Stability against breakup of charges (+2, +2, −1, −3) of masses (1, 1, 1, 1) in a plane

Four point charges move in a continuous plane, with H = Σ pᵢ²/2mᵢ + Σᵢ<ⱼ qᵢqⱼ/rᵢⱼ and ħ = 1. Particles 1 to 4 have charges +2, +2, −1, −3 and masses 1, 1, 1, 1. E is the bottom of the spectrum, at zero total momentum, with identical particles symmetric in space. Labels such as 13 name groups of particles. Is there a bound state, and by how much?

All bounds are rounded outwards (lower ones down, upper ones up). Percentages come from the printed numbers and, except the first trial function's, are rounded down.

By the HVZ theorem the continuum starts at the lowest breakup into two fragments. A trial energy proves binding only against lower bounds on those. A fragment with no attraction counts as 0, and a pair with attraction −g/r and ν = 1/mᵢ + 1/mⱼ has −2g²/ν. Triples are bounded below by a verified local energy (Barta) or by their pairs. Upper bounds come from Gaussians or from their own breakups. Rounded outwards:
13, 23: g = 2, ν = 2, energy −4
14, 24: g = 6, ν = 2, energy −36
123: [−4.009, −4.000], not shown to be below its pair 13
124: [−49.163, −48.904], at least 35% below its pair 14
134, 234: [−36.056, −36.000], not shown to be below its pair 14

The breakups, up to symmetry, are:
fragments | their charges | energy
124 + 3 | +1, −1 | [−49.163, −48.904]
13 + 24 | +1, −1 | −40
134 + 2 | −2, +2 | [−36.056, −36.000]
123 + 4 | +3, −3 | [−4.009, −4.000]
12 + 34 | +4, −4 | 0
The lowest is 124 + 3. If the lowest breakup has oppositely charged fragments, their 1/r tail binds them. Here every breakup is of that type. So the system is bound whatever a trial function gives.

A first trial function is exp(−Σ aᵢⱼrᵢⱼ²), with a₁₃ = a₂₃ = 0.38, a₁₄ = a₂₄ = 8.2 and the rest zero. Its kinetic energy is Σaν ≈ (2 × 0.38 × 2 + 2 × 8.2 × 2) ≈ 34.3. Each ⟨1/r⟩ is √(2π/Ω), where Ω is the pair's resistance in a network of conductances aᵢⱼ: Ω₁₂ = 0.2331, Ω₁₃ = Ω₂₃ = 1.374, Ω₁₄ = Ω₂₄ = 0.1193, Ω₃₄ = 1.377. The potential energy is 4 × 5.192 − 4 × 2.138 − 12 × 7.257 + 3 × 2.136 ≈ −68.5. The total, about −34.2, is 30% short of −49.163.

Sums of such Gaussians, symmetrized and with every aᵢⱼ locally optimized as a random search adds terms, under a growing cap on their widths, give in ball arithmetic the upper bounds U. Margins are relative, and rounded down.
Gaussians | U | margin below −49.163 | below −48.904 (no proof) | seconds
1 | −40.6 | −17.5% | −17.0% | 0.02
3 | −48.5 | −1.35% | −0.827% | 0.08
8 | −50.0 | 1.70% | 2.24% | 0.2
20 | −50.566 | 2.85% | 3.39% | 0.8
60 | −50.684 | 3.09% | 3.63% | 2.4
200 | −50.693 | 3.11% | 3.65% | 9.5

U first passes −49.163 with eight Gaussians. The system is bound, by at least 1.53. A separate splitting of H into triples gives E ≥ −53.11, so the binding energy is at most 4.21.

In the last trial state (⟨1/r⟩ is rounded so as to raise the energy, and ⟨r⟩ is uncertified):
pairs | qᵢqⱼ | ⟨1/r⟩ | ⟨r⟩ | ⟨r⟩ of the pair alone
12 | +4 | 4.9937 | 0.317 | –
13, 23 | −2 | 2.9487 | 0.644 | 0.500
14, 24 | −6 | 9.7699 | 0.220 | 0.167
34 | +3 | 2.5577 | 0.654 | –